Bounding H² instead of H: six Pauli strings on five qubits

Each site has a spin ½ with Pauli matrices X, Y, Z, and a string is a product of these. Enclose the lowest eigenvalue E₀ of
  (a) H = −3X₄ − 3Z₅ + 3Y₂X₄ + 3X₃Z₅ − X₄Y₅ + X₁X₂Y₃
  (b) H = −X₄ − Z₅ − Y₂X₄ − X₃Z₅ + X₄Y₅ + X₁X₂Y₃
  (c) H = 2X₄ − 2Z₅ + 2Y₂X₄ + X₃Z₅ − X₄Y₅ − 2X₁X₂Y₃

Bounds are rounded outwards (lower ones down, upper ones up). Percentages come from the rounded numbers as printed.

(a) A sum Σ aP of mutually anticommuting strings squares to Σ a², so it is at least −√(Σ a²). Splitting the terms into such groups,
  X₁X₂Y₃ + 3Y₂X₄ ≥ −√(1 + 9) = −√10
  3X₃Z₅ − X₄Y₅ ≥ −√(9 + 1) = −√10
  −3X₄ − 3Z₅ ≥ −6 (term by term)
and E₀ ≥ −6 − 2√10 ≥ −12.3246.

In H², only commuting pairs leave cross terms:
  2(−3X₄)(−3Z₅) = 18X₄Z₅
  2(−3X₄)(3Y₂X₄) = −18Y₂
  2(−3X₄)(3X₃Z₅) = −18X₃X₄Z₅
  2(−3X₄)(−X₄Y₅) = 6Y₅
  2(−3X₄)(X₁X₂Y₃) = −6X₁X₂Y₃X₄
  2(−3Z₅)(3Y₂X₄) = −18Y₂X₄Z₅
  2(−3Z₅)(3X₃Z₅) = −18X₃
  2(−3Z₅)(X₁X₂Y₃) = −6X₁X₂Y₃Z₅
  2(3Y₂X₄)(3X₃Z₅) = 18Y₂X₃X₄Z₅
  2(3Y₂X₄)(−X₄Y₅) = −6Y₂Y₅
  2(−X₄Y₅)(X₁X₂Y₃) = −2X₁X₂Y₃X₄Y₅
So H² = 38 + 18X₄Z₅ − 18Y₂ − 18X₃X₄Z₅ + 6Y₅ − 6X₁X₂Y₃X₄ − 18Y₂X₄Z₅ − 18X₃ − 6X₁X₂Y₃Z₅ + 18Y₂X₃X₄Z₅ − 6Y₂Y₅ − 2X₁X₂Y₃X₄Y₅.

Grouping again,
  −6X₁X₂Y₃X₄ − 18Y₂X₄Z₅ − 6Y₂Y₅ ≤ √(36 + 324 + 36) = 6√11
  −6X₁X₂Y₃Z₅ − 18X₃X₄Z₅ + 6Y₅ ≤ √(36 + 324 + 36) = 6√11
  18X₄Z₅ − 2X₁X₂Y₃X₄Y₅ ≤ √(324 + 4) = 2√82
  −18Y₂ − 18X₃ + 18Y₂X₃X₄Z₅ ≤ 54 (term by term)
Thus H² ≤ 92 + 12√11 + 2√82 and E₀ ≥ −12.2438.

For an upper bound, take these blocks side by side (unnormalized, with Z = 1 on ↑):
  7|↑↑↑⟩ + i|↑↑↓⟩ − 7|↑↓↑⟩ − i|↑↓↓⟩ on sites 1, 3 and 5, with ⟨Y₅⟩ = 7/25, ⟨Z₅⟩ = 24/25, ⟨X₁Y₃⟩ = 0, ⟨X₃Z₅⟩ = −24/25
  |↑↑⟩ + |↑↓⟩ − i|↓↑⟩ − i|↓↓⟩ on sites 2 and 4, with ⟨X₂⟩ = 0, ⟨X₄⟩ = 1, ⟨Y₂X₄⟩ = −1
A term's mean is the product of its parts' means in the blocks. This gives ⟨H⟩ = −3 − 3·(24/25) + 3·(−1) + 3·(−24/25) − 7/25 = −12.04.

Hence −12.2438 ≤ E₀ ≤ −12.04, a gap of 1.7% of the trial energy's depth below the spectrum's mean (at 0). Numerically (uncertified) E₀ ≈ −12.1666, so the upper bound has 62% of the slack.

(b) Grouping the terms,
  X₁X₂Y₃ − Y₂X₄ ≥ −√(1 + 1) = −√2
  −X₃Z₅ + X₄Y₅ ≥ −√(1 + 1) = −√2
  −X₄ − Z₅ ≥ −2 (term by term)
and E₀ ≥ −2 − 2√2 ≥ −4.8285.

The cross terms are
  2(−X₄)(−Z₅) = 2X₄Z₅
  2(−X₄)(−Y₂X₄) = 2Y₂
  2(−X₄)(−X₃Z₅) = 2X₃X₄Z₅
  2(−X₄)(X₄Y₅) = −2Y₅
  2(−X₄)(X₁X₂Y₃) = −2X₁X₂Y₃X₄
  2(−Z₅)(−Y₂X₄) = 2Y₂X₄Z₅
  2(−Z₅)(−X₃Z₅) = 2X₃
  2(−Z₅)(X₁X₂Y₃) = −2X₁X₂Y₃Z₅
  2(−Y₂X₄)(−X₃Z₅) = 2Y₂X₃X₄Z₅
  2(−Y₂X₄)(X₄Y₅) = −2Y₂Y₅
  2(X₄Y₅)(X₁X₂Y₃) = 2X₁X₂Y₃X₄Y₅
So H² = 6 + 2X₄Z₅ + 2Y₂ + 2X₃X₄Z₅ − 2Y₅ − 2X₁X₂Y₃X₄ + 2Y₂X₄Z₅ + 2X₃ − 2X₁X₂Y₃Z₅ + 2Y₂X₃X₄Z₅ − 2Y₂Y₅ + 2X₁X₂Y₃X₄Y₅.

Grouping again,
  −2X₁X₂Y₃X₄ + 2Y₂X₄Z₅ ≤ √(4 + 4) = 2√2
  −2X₁X₂Y₃Z₅ + 2X₃X₄Z₅ − 2Y₅ ≤ √(4 + 4 + 4) = 2√3
  2Y₂X₃X₄Z₅ − 2Y₂Y₅ + 2X₁X₂Y₃X₄Y₅ ≤ √(4 + 4 + 4) = 2√3
  2Y₂ + 2X₃ + 2X₄Z₅ ≤ 6 (term by term)
Thus H² ≤ 12 + 2√2 + 4√3 and E₀ ≥ −4.6645.

For an upper bound, take these blocks side by side:
  |↑⟩ − |↓⟩ on site 1, with ⟨X₁⟩ = −1
  5|↑↑⟩ + 3|↑↓⟩ + 3i|↓↑⟩ + 5i|↓↓⟩ on sites 2 and 3, with ⟨Y₂⟩ = ⟨X₃⟩ = 15/17, ⟨X₂Y₃⟩ = 8/17
  4|↑↑⟩ − i|↑↓⟩ + 4|↓↑⟩ − i|↓↓⟩ on sites 4 and 5, with ⟨X₄⟩ = 1, ⟨Z₅⟩ = 15/17, ⟨X₄Y₅⟩ = −8/17
This gives ⟨H⟩ = −1 − 15/17 − 15/17 − (15/17)·(15/17) − 8/17 + (−1)·(8/17) = −1296/289 ≤ −4.4844.

Hence −4.6645 ≤ E₀ ≤ −4.4844, a gap of 4.0% of the trial energy's depth below the spectrum's mean (at 0). Numerically E₀ ≈ −4.4940, so the lower bound has 95% of the slack.

(c) Grouping the terms,
  −2X₁X₂Y₃ + 2Y₂X₄ ≥ −√(4 + 4) = −2√2
  −2Z₅ − X₄Y₅ ≥ −√(4 + 1) = −√5
  2X₄ + X₃Z₅ ≥ −3 (term by term)
and E₀ ≥ −3 − 2√2 − √5 ≥ −8.0645.

The cross terms are
  2(2X₄)(−2Z₅) = −8X₄Z₅
  2(2X₄)(2Y₂X₄) = 8Y₂
  2(2X₄)(X₃Z₅) = 4X₃X₄Z₅
  2(2X₄)(−X₄Y₅) = −4Y₅
  2(2X₄)(−2X₁X₂Y₃) = −8X₁X₂Y₃X₄
  2(−2Z₅)(2Y₂X₄) = −8Y₂X₄Z₅
  2(−2Z₅)(X₃Z₅) = −4X₃
  2(−2Z₅)(−2X₁X₂Y₃) = 8X₁X₂Y₃Z₅
  2(2Y₂X₄)(X₃Z₅) = 4Y₂X₃X₄Z₅
  2(2Y₂X₄)(−X₄Y₅) = −4Y₂Y₅
  2(−X₄Y₅)(−2X₁X₂Y₃) = 4X₁X₂Y₃X₄Y₅
So H² = 18 − 8X₄Z₅ + 8Y₂ + 4X₃X₄Z₅ − 4Y₅ − 8X₁X₂Y₃X₄ − 8Y₂X₄Z₅ − 4X₃ + 8X₁X₂Y₃Z₅ + 4Y₂X₃X₄Z₅ − 4Y₂Y₅ + 4X₁X₂Y₃X₄Y₅.

Grouping again,
  8Y₂ + 8X₁X₂Y₃Z₅ + 4X₁X₂Y₃X₄Y₅ ≤ √(64 + 64 + 16) = 12
  −8X₁X₂Y₃X₄ − 8Y₂X₄Z₅ − 4Y₂Y₅ ≤ √(64 + 64 + 16) = 12
  −8X₄Z₅ − 4Y₅ ≤ √(64 + 16) = 4√5
  −4X₃ + 4X₃X₄Z₅ + 4Y₂X₃X₄Z₅ ≤ 12 (term by term)
Thus H² ≤ 54 + 4√5 and E₀ ≥ −7.9338.

For an upper bound, take these blocks side by side:
  |↑⟩ + |↓⟩ on site 1, with ⟨X₁⟩ = 1
  −i|↑↑⟩ + 2i|↑↓⟩ + 2|↓↑⟩ − |↓↓⟩ on sites 2 and 3, with ⟨Y₂⟩ = 4/5, ⟨X₃⟩ = −4/5, ⟨X₂Y₃⟩ = 3/5
  5|↑↑⟩ − i|↑↓⟩ − 5|↓↑⟩ + i|↓↓⟩ on sites 4 and 5, with ⟨X₄⟩ = −1, ⟨Z₅⟩ = 12/13, ⟨X₄Y₅⟩ = 5/13
This gives ⟨H⟩ = 2·(−1) − 2·(12/13) + 2·(4/5)·(−1) + (−4/5)·(12/13) − 5/13 − 2·(3/5) = −101/13 ≤ −7.7692.

Hence −7.9338 ≤ E₀ ≤ −7.7692, a gap of 2.1% of the trial energy's depth below the spectrum's mean (at 0). Numerically E₀ ≈ −7.7807, so the lower bound has 93% of the slack.